The occupation of 11a′ in SiH₂F⁻ from density matrices under an energy cap

SiH₂F⁻ has the mirror plane yz, with z pointing from Si to F and the SiH₂ bisector tilted by ω from −z towards +y. It has Si–H = 1.58 Å, Si–F = 1.72 Å, ∠HSiH = 90° and ω = 78°. Ĥ is the Coulomb Hamiltonian of 10 electrons (16 more are frozen) in 8 orbitals: 8a′² 2a″² 9a′² 3a″² 10a′² of Hartree–Fock (RHF) in aug-cc-pVDZ, and the 3 virtual combinations closest to the STO-3G space. Its rounded integrals define a finite-basis problem, not the continuum one. Energies are in mEh, with totals counted from E(RHF) = −389.571 Eh. The Fock levels are 8a′ −417 (91% on F), 2a″ −415 (93% on F), 9a′ −358, 3a″ −213 (69% on H), 10a′ −80 (81% on Si), 11a′ 585 (84% on Si), 4a″ 612 (68% on Si) and 12a′ 722 (60% on Si). Percentages are uncertified weights of orbitals on sets of like atoms and, below, of vectors in excitations i → a of the RHF determinant (only the largest are listed).

ψ is the lowest of 606 ¹A′ states (in Cs), and A is the occupation of 11a′, the number of electrons in that orbital. Operators are projected on these states. Enclose ⟨A⟩ in ψ by semidefinite programs over the 583 elements of the one- and two-electron density matrices, given the electron number N, the spin S and an upper bound U on the energy. Bounds are rounded outwards. Widths are taken from the printed bounds; other table entries, intermediate steps and diagnostics use unrounded values.

The one-electron matrix of A has the rounded eigenvalues 0 (×7), 1. Filling the unrounded ones from either end with 5 pairs gives A₋ = 0 ≤ A ≤ A₊ = 2. Every state has ⟨O†O⟩ ≥ 0 for O ~ aa (D), a†a† (Q) and a†a (G), and ⟨O†O + OO†⟩ ≥ 0 for aaa (T1) and a†aa (T2). For O ~ a†a that keep its spin and spatial symmetry, the eigenstate ψ also obeys 13 Brillouin equations ⟨[Ĥ, O]⟩ = 0 (B) and, being the lowest, stability, ⟨[O†, [Ĥ, O]]⟩ ≥ 0 (St). So ⟨A⟩ lies between the extremes of A over all density matrices that pass these tests and have ⟨Ĥ⟩ ≤ U; no gap is needed. With U = −25.70, from full CI, verified dual solutions give these intervals, whose widths are in units of 0.00924, the distance from RHF's 0 to the uncertified true 0.00924:
conditions | largest block | seconds | energy ≥ | ⟨A⟩ | width
D and occupations ≤ 2 | 21 | 0.61 | −5072 | [A₋, A₊] | 220
DQ | 21 | 0.99 | −55 | [A₋, 0.15] | 16
DQG | 34 | 2.9 | −29.5 | [0.001, 0.038] | 4.0
DQG + B | 34 | 2.6 | −29.5 | [0.001, 0.038] | 4.0
DQG + T1 + T2 | 260 | 140 | −25.747 | [0.0077, 0.0111] | 0.37
DQG + T1 + T2 + B | 260 | 140 | −25.747 | [0.0077, 0.0111] | 0.37

B removes under 3% of the DQG width. It cannot raise the energy bound, since the relaxed set is closed under orbital rotations. T1 and T2 take the distance from that bound to U from 3.8 to 0.047, for which a square-root law predicts a width of 0.037×√(0.047/3.8) ≈ 0.0041; it is 0.0034. Keeping occupations between 0 and 2, DQG + B gives [0.001, 0.047] without D, [0.000, 0.069] without Q and [A₋, 0.15] without G.

On states of this N and S, with the squares O†O sorted by O's spin, the DQG certificates read, with rounded multipliers, A − 0.001 ⪰ 0.000854(U − Ĥ) + squares, whose mean in ψ includes 36% from singlet G, 19% from triplet G and 13% from singlet D; and 0.038 − A ⪰ 0.00418(U − Ĥ) + squares, whose mean in ψ includes 41% from singlet G, 28% from singlet Q and 15% from triplet G. DQG's extreme one-electron density matrices (uncertified) differ most in:
element | of A | at the minimum | in ψ | at the maximum
11a′ | 1 | 0.002 | 0.009 | 0.037
10a′–11a′ | 0 | 4×10⁻⁵ | 0.006 | 0.028
10a′ | 0 | 1.990 | 1.987 | 1.967
9a′ | 0 | 1.993 | 1.990 | 1.980
The minimum has |⟨[Ĥ, O]⟩| = 2.2 for the rotation of 11a′ into 12a′, and a violated doublet T2 condition, led by a†(12a′) a(4a″) a(12a′). The maximum has |⟨[Ĥ, O]⟩| = 14 for the rotation of 10a′ into 11a′, and a violated doublet T2 condition, led by a†(10a′) a(10a′) a(11a′).

Looser caps give these intervals, beside the extremes over genuine states under the same cap:
cap U | all ¹A′ states (uncertified) | DQG | DQG + B | DQG + B + St
none | – | [A₋, A₊] | [A₋, A₊] | [A₋, A₊]
0 (RHF) | [0.00, 0.10] | [A₋, 0.13] | [A₋, 0.13] | [A₋, 0.13]
−25.2 (CISD) | [0.005, 0.016] | [0.001, 0.040] | [0.001, 0.040] | [0.001, 0.040]
−25.70 (full CI) | [0.0085, 0.0100] | [0.001, 0.038] | [0.001, 0.038] | [0.001, 0.038]